The 4dσ level of BLi⁷⁺ at R = 1.2 bohr

An electron in ℝ³ has H = −½Δ − 5/r_A − 3/r_B in atomic units, with A and B fixed 1.2 apart. In ξ = (r_A+r_B)/1.2 and η = (r_B−r_A)/1.2, 4dσ has axial angular momentum m = 0, one node in ξ and 2 nodes in η. We enclose the 4dσ eigenvalue E.

Bounds are rounded outwards (lower ones down, upper ones up). Gaps and percentages come from the printed numbers, unless stated otherwise.

At R = 0 the level is the 4d state of charge 8, at −2. 2sσ, 3pσ and 4dσ never cross, so at large R they end at −25/8 (n = 2 on A), −25/18 (n = 3 on A) and −9/8 (n = 2 on B), 4dσ with parabolic numbers n₁ = 1, n₂ = 0.

With E = −(25/18)p², 2r_Ar_B(H−E) splits into
X = −∂(ξ²−1)∂ + p²(ξ²−1) − 9.6ξ on ξ > 1 and Y = −∂(1−η²)∂ + p²(1−η²) − 2.4η on |η| < 1.
Let α be X's second eigenvalue, and β Y's third. Both grow with p, and they cancel at the p of 4dσ. So any p and λ with α ≥ λ ≥ −β prove E ≥ −(25/18)p², and the reverse inequalities prove the reverse.

For a lower bound take p = 1.33 and λ = −6.9, and put ν = 9.6/2p = 480/133 and x = 2.66(ξ−1). Expand in Laguerre functions, f = e^(−x/2) Σ cₖLₖ(x). X is the diagonal 5.32(k+1/2) − ν(ν−1) − 9.6, plus D†D with D = x d/dx + x/2 − 347/133. D†D is a sum of squares that link neighbouring k. Dropping the squares that reach k ≥ 3 can only lower X + 6.9. It leaves a diagonal tail ≥ 6.50 and this form, exact in the proof and rounded here:
−9.456c₀² − 4.136c₁² + 1.184c₂² + (2.609c₀ + c₁)² + (1.609c₁ + 2c₂)².
Gaussian elimination, here and below on the exact form, gives the pivots −2.65 (c₀), 2.02 (c₁), 0.0638 (c₂). Each negative one counts an eigenvalue under λ, and with one negative pivot, α ≥ −6.9.

On series Σ (2l+1)uₗPₗ(η) of Legendre polynomials, Y − 6.9 has the form Σ [(2l+1)(l²+l−9.3)uₗ² + 2.4(l+1)(uₗ−uₗ₊₁)² + 1.7689(l+1)(l+2)(uₗ−uₗ₊₂)²/(2l+3)]. Dropping the squares that reach l ≥ 6 leaves a tail ≥ 32.7 and this symmetric 6×6 band matrix:
l | diagonal | to l+1 | to l+2 | pivot
0 | −5.721 | −2.4 | −1.179 | −5.72
1 | −12.58 | −4.8 | −2.123 | −11.6
2 | −0.2883 | −7.2 | −3.032 | 1.56
3 | 41.75 | −9.6 | −3.931 | 15.7
4 | 120.9 | −12 | – | 84.0
5 | 243.6 | – | – | 239
With 2 negative pivots, β ≥ 6.9 and E ≥ −(25/18)(1.33)² ≥ −2.457.

For an upper bound keep every square, but set the coefficients with k ≥ 3 or l ≥ 6 to zero, which can only raise α and β. At p = 1.315, λ = −7 and ν = 960/263, X + 7 gives
−9.644c₀² − 4.384c₁² + 0.8763c₂² + (2.650c₀ + c₁)² + (1.650c₁ + 2c₂)² + (0.6502c₂)²,
with pivots −2.62 (c₀), 2.02 (c₁), −0.0934 (c₂), so α < −7. Y − 7 gives Σ [(2l+1)(l²+l−9.4)uₗ² + 2.4(l+1)(uₗ−uₗ₊₁)² + 1.729225(l+1)(l+2)(uₗ−uₗ₊₂)²/(2l+3)]:
l | diagonal | to l+1 | to l+2 | pivot
0 | −5.847 | −2.4 | −1.153 | −5.85
1 | −12.92 | −4.8 | −2.075 | −11.9
2 | −0.8828 | −7.2 | −2.964 | 0.912
3 | 40.92 | −9.6 | −3.843 | −4.29
4 | 124.7 | −12 | – | 333
5 | 262.4 | – | – | 265
With 3 negative pivots, β < 7 and E < −2.401.

Keeping N Laguerre and L Legendre terms, and tuning p, gives these bounds on E. The spreads are the distances between the two bounds on α, and on β, at the true p.
N | L | α spread | β spread | lower | upper | gap/(−E) | time
0 | 0 | – | – | −4.36 | none | – | 6 ms
3 | 4 | 0.06 | 0.6 | −2.60 | −2.41 | 7.8% | 10 ms
3 | 6 | 0.06 | 0.001 | −2.436 | −2.418 | 0.74% | 10 ms
4 | 6 | 0.0003 | 0.001 | −2.42858 | −2.42815 | 0.018% | 9 ms
5 | 8 | 1×10⁻⁵ | 3×10⁻⁷ | −2.4282163 | −2.4282129 | 0.00014% | 9 ms
6 | 8 | 9×10⁻⁷ | 3×10⁻⁷ | −2.42821488 | −2.42821456 | 1.3×10⁻⁵% | 9 ms
8 | 10 | 1×10⁻⁸ | 2×10⁻¹¹ | −2.4282146901 | −2.4282146869 | 1.3×10⁻⁷% | 7 ms
The first row, with no squares, solves 6p + 4.8/p − 23.04/p² = 6. With long cuts but one whole group of squares omitted, the bound is −3.23 without D†D (33% too low), −3.15 without 2.4(1−η) (30% too low) and −2.68 without p²(1−η²) (10% too low).

Uncertified, the eigenfunctions of X and Y for 4dσ have ⟨ξ⟩ = 2.069, ⟨ξ²⟩ = 5.827, ⟨η⟩ = −0.092 and ⟨η²⟩ = 0.516. So ⟨1/r_A⟩ = (5/3)(2.069 − 0.092)/(5.827 − 0.516) = 0.620, ⟨1/r_B⟩ = (5/3)(2.069 + 0.092)/(5.827 − 0.516) = 0.678. Their unrounded values give ⟨−½Δ⟩ = 2.71 and, by the virial theorem, dE/dR = −0.23.

Changing the number of ξ nodes from 1, cuts that reach a gap of 0.01% before rounding give:
level | ξ, η nodes | p | N | L | E
3dσ | 0, 2 | 1.9 | 3 | 7 | [−4.8205, −4.8202]
4dσ | 1, 2 | 1.3 | 4 | 7 | [−2.4283, −2.4281]
5dσ | 2, 2 | 1.0 | 6 | 6 | [−1.4783, −1.4782]
6dσ | 3, 2 | 0.85 | 9 | 6 | [−0.99741, −0.99739]
7dσ | 4, 2 | 0.72 | 14 | 6 | [−0.71909, −0.71908]
Written as −64/(2(n−δ)²), their midpoints have the quantum defects δ ≈ 0.423, 0.370, 0.347, 0.336 and 0.329.